An electron in a fourfold-symmetric island with 13 facets

In nm, the crystal is cut out by z ≥ 0, x ≤ 3, x + y ≤ 4 and x + z ≤ 5, with their images under x → −x, y → −y and x ↔ y. Bound the lowest eigenvalue λ of the continuum −∇² with hard walls, and the confinement energy 38.1λ/m meV for an effective mass of m = 0.1 electron masses.

Bounds are rounded outwards (lower ones down, upper ones up). Gaps, percentages and energies in meV come from the printed bounds.

facet | copies | corners | area | distance from (0, 0, 2) | copies×area/distance
z = 0 | 1 | (−3, −1, 0), (−1, −3, 0), (1, −3, 0), (3, −1, 0), (3, 1, 0), (1, 3, 0), (−1, 3, 0), (−3, 1, 0) | 28 | 2 | 14
x = 3 | 4 | (3, −1, 0), (3, 1, 0), (3, 1, 2), (3, −1, 2) | 4 | 3 | 16/3
x + y = 4 | 4 | (3, 1, 0), (1, 3, 0), (1, 3, 2), (2, 2, 3), (3, 1, 2) | 5√2 | 2√2 | 10
x + z = 5 | 4 | (3, −1, 2), (3, 1, 2), (2, 2, 3), (0, 0, 5), (2, −2, 3) | 7√2 | 3√2/2 | 56/3

The volume is 56/3 + 16 + 80/3 + 28 = 268/3, and a ball of that volume has a lower level (Faber–Krahn), so λ ≥ 1.283. A trial state that is constant on scaled copies of the surface gives λ ≤ π²Σ(area/distance)/(3×volume) ≈ π²×48.000/(3×89.333), at most 1.768.

The section at height z has the area S = 28 for 0 ≤ z ≤ 2, 28 + 8z − 4z² for 2 ≤ z ≤ 3 and 100 − 40z + 4z² for 3 ≤ z ≤ 5. By Faber–Krahn in the plane it costs at least V = (2.4048255…)²π/S, so the lowest level of −f″ + Vf is a lower bound. With each slab's least V, integrate −f″ + Vf = 1.3f downwards from f(5) = 0:

down to z | largest S | V ≥ | −f′/f
4.75 | 0.2500 | 72.6 | 8.70
4.5 | 1.000 | 18.1 | 4.50
4.25 | 2.250 | 8.07 | 3.01
4 | 4.000 | 4.54 | 2.21
3.75 | 6.250 | 2.90 | 1.69
3.5 | 9.000 | 2.01 | 1.32
3.25 | 12.25 | 1.48 | 1.03
3 | 16.00 | 1.13 | 0.782
2.75 | 19.75 | 0.919 | 0.573
2.5 | 23.00 | 0.789 | 0.388
2.25 | 25.75 | 0.705 | 0.216
2 | 28.00 | 0.648 | 0.048
1.75 | 28.00 | 0.648 | −0.116
1.5 | 28.00 | 0.648 | −0.290
1.25 | 28.00 | 0.648 | −0.491
1 | 28.00 | 0.648 | −0.749
0.75 | 28.00 | 0.648 | −1.13
0.5 | 28.00 | 0.648 | −1.81
0.25 | 28.00 | 0.648 | −3.66
0 | 28.00 | 0.648 | −53

With no node, λ ≥ 1.3. Among states even under x → −x and y → −y, Liu's Crouzeix–Raviart bound (11012 faces) puts the first two levels above 1.35 and 2.84. Given the second, Lehmann–Goerisch turns each Ritz upper bound into a lower one, here with polynomials on 90 tetrahedra:

degree | functions | lower | upper | gap/upper | time
2 | 110 | 1.447 | 1.505 | 3.9% | 20 ms
3 | 381 | 1.4754 | 1.4774 | 0.14% | 50 ms
4 | 916 | 1.47630 | 1.47657 | 0.018% | 0.1 s
6 | 3138 | 1.476443 | 1.476474 | 0.0021% | 0.8 s

With 1.476443 ≤ λ ≤ 1.476474, the energy is 562.524 to 562.537 meV, of which Faber–Krahn proves 87% and the slices 88%. The lowest level that is odd under x → −x lies in [2.6567, 2.6581], by the same method, so it is 449.66 to 450.22 meV higher.